A Peierls distortion of the extended Hubbard model of poly(1,3-cyclobutadienylene amine)

An infinite chain of C4H3N units is modelled by one π orbital on each of the sites A, B, C, D (carbon); E (NH). Each cell's bonds, with the far end's cell offset in brackets, are of two types:
  α: A–B, A–D, B–C, C–D, with t = 2.4
  β: C–E, E–A(1), with t = 2.1
Coordination numbers are 3 for A and C, and 2 for B, D and E.

  H = Σ_bonds [−t T_ij + V q_i q_j] + Σ_sites [(U/2) q_i² + ε q_i],

with T_ij = Σ_σ (c†_iσ c_jσ + h.c.) and q_i = n_i − Z_i. Here V = 2 and U = 8; ε = 0, Z = 1 on A, B, C and D; ε = −1, Z = 2 on E. Energies are in eV. There are n = 6/5 electrons per site, or 6 per cell, and e is the ground-state energy per site. A static distortion multiplies t by 1 + u on A–B and C–D, and by 1 − u on A–D and B–C, at an elastic cost Ku² per site, with |u| ≤ 1. For which K does the minimum of Φ = e(u) + Ku² provably lie at u ≠ 0, and where?

Bounds on e, Φ and |u| are rounded outwards (lower ones down, upper ones up), and the limits on K down. Gaps come from the printed numbers.

Lower bounds come from Anderson's argument. In a symmetry-averaged state equivalent terms have equal means, so one cell of H − μ Σ q_i has the same mean as any cluster operator h with the same total coefficient for each type of term. That mean is at least the lowest level of h over all particle numbers. The equivalent sites are A ~ C and B ~ D. At u ≠ 0 only the symmetries that keep the distortion count, so some types split. The coefficients are optimized on the sites B0 C0 D0 E0, and then on C0 E0 A1 B1 C1 D1 E1 A2, there with T_ij and S_i·S_j allowed on further pairs (S_i the spin at i), in 7 s a point. Sites are named by position, so B1 is site B of cell 1. Upper bounds are from matrix-product states of bond dimension up to 56. The gap between the two is given relative to the energy 1.4511 that the undistorted trial state gains over uncorrelated sites, filled at random so as to minimize just the on-site terms. These have energy 0.

At u = 0, with sites numbered from 1 as listed, the coefficients on four sites, at μ = 0.08, round to
  h = −9.6(T_12 + T_23)/2 − 4.2 T_24 + 8 q_2² + 8(q_1² + q_3²)/2 + 4 q_4² + 8(q_1 q_2 + q_2 q_3)/2 + 4 q_2 q_4 − 1.08 q_4 − 0.16 q_2 − 0.16(q_1 + q_3)/2.
With 0, 1, 2, … electrons the lowest levels are about 50.48, 22.41, 3.72, −4.54, −8.87, −10.775, −8.41, 3.31, 23.68. The proved minimum gives e ≥ −10.7749/5 ≥ −2.1550.

At u = 0.5, the coefficients on four sites, at μ = −0.13, round to
  h = −7.2 T_23 − 2.4 T_12 − 4.2 T_24 + 8 q_2² + 0.07 q_1² + 7.93 q_3² + 4 q_4² + 4 q_2 q_3 + 4 q_1 q_2 + 4 q_2 q_4 − 0.87 q_4 + 0.26 q_2 − 0.17 q_1 + 0.43 q_3.
The levels are about 49.22, 20.69, 1.30, −7.80, −11.648, −11.644, −11.646, 2.06, 24.52. The proved minimum gives e ≥ −11.6484/5 ≥ −2.3297. A separate certificate, not shown, has less rounded coefficients, and its own minimum over all particle numbers gives −2.3290.

The table's other lower bounds, including all those on 8 sites, come from separate certificates that are not shown. Unless stated otherwise, what follows uses the better lower bound in each row.
u | lower bound, 4 sites | lower bound, 8 sites | upper bound | gap
0 | −2.1550 | −1.4592 | −1.4511 | 0.56%
0.1 | −2.1590 | −1.5208 | – | –
0.2 | −2.1708 | −1.6508 | −1.6454 | 0.37%
0.3 | −2.1917 | −1.8029 | −1.7986 | 0.30%
0.4 | −2.2417 | −1.9645 | −1.9612 | 0.23%
0.5 | −2.3290 | −2.1316 | −2.1290 | 0.18%
0.6 | −2.4402 | −2.3024 | −2.3004 | 0.14%
0.8 | −2.7100 | −2.6516 | −2.6506 | 0.069%
1 | −3.0238 | −3.0079 | – | –

The lattice distorts if some trial state has Φ below the lower bound at u = 0:
  u = 0.2: (−1.4592 + 1.6454)/0.2² proves it for K < 4.655
  u = 0.3: (−1.4592 + 1.7986)/0.3² proves it for K < 3.771
  u = 0.4: (−1.4592 + 1.9612)/0.4² proves it for K < 3.137
  u = 0.5: (−1.4592 + 2.1290)/0.5² proves it for K < 2.679
  u = 0.6: (−1.4592 + 2.3004)/0.6² proves it for K < 2.336
  u = 0.8: (−1.4592 + 2.6506)/0.8² proves it for K < 1.861
So u ≠ 0 for every K < 4.655. The bound from four sites would reach K < 0.774. If the trial energy at u = 0 were exact, the limit would be 4.857.

A symmetry reverses u, and e is concave in u since H is linear in it. So between grid points e lies above the chords of the lower bounds. At K = 3.7 the best trial state has Φ ≤ −1.6454 + 3.7 × 0.2² ≤ −1.4974.
range of u | slope of the chord | Φ is at least | verdict
0 to 0.1 | −0.616 | −1.4849 | excluded
0.1 to 0.2 | −1.3 | −1.5050 | possible
0.2 to 0.3 | −1.521 | −1.5030 | possible
0.3 to 0.4 | −1.616 | −1.4699 | excluded
0.4 to 0.5 | −1.671 | −1.3725 | excluded
0.5 to 0.6 | −1.708 | −1.2066 | excluded
0.6 to 0.8 | −1.746 | −0.9704 | excluded
0.8 to 1 | −1.7815 | −0.2836 | excluded
Solving for the crossings, and rounding outwards, leaves 0.13 ≤ |u| ≤ 0.25.

At K = 2.6, u = 0.3 gives Φ ≤ −1.5646, which leaves 0.25 ≤ |u| ≤ 0.36. At K = 7, u = 0 gives Φ ≤ −1.4511, which leaves |u| ≤ 0.1. At K = 20, u = 0 gives Φ ≤ −1.4511, which leaves |u| ≤ 0.05.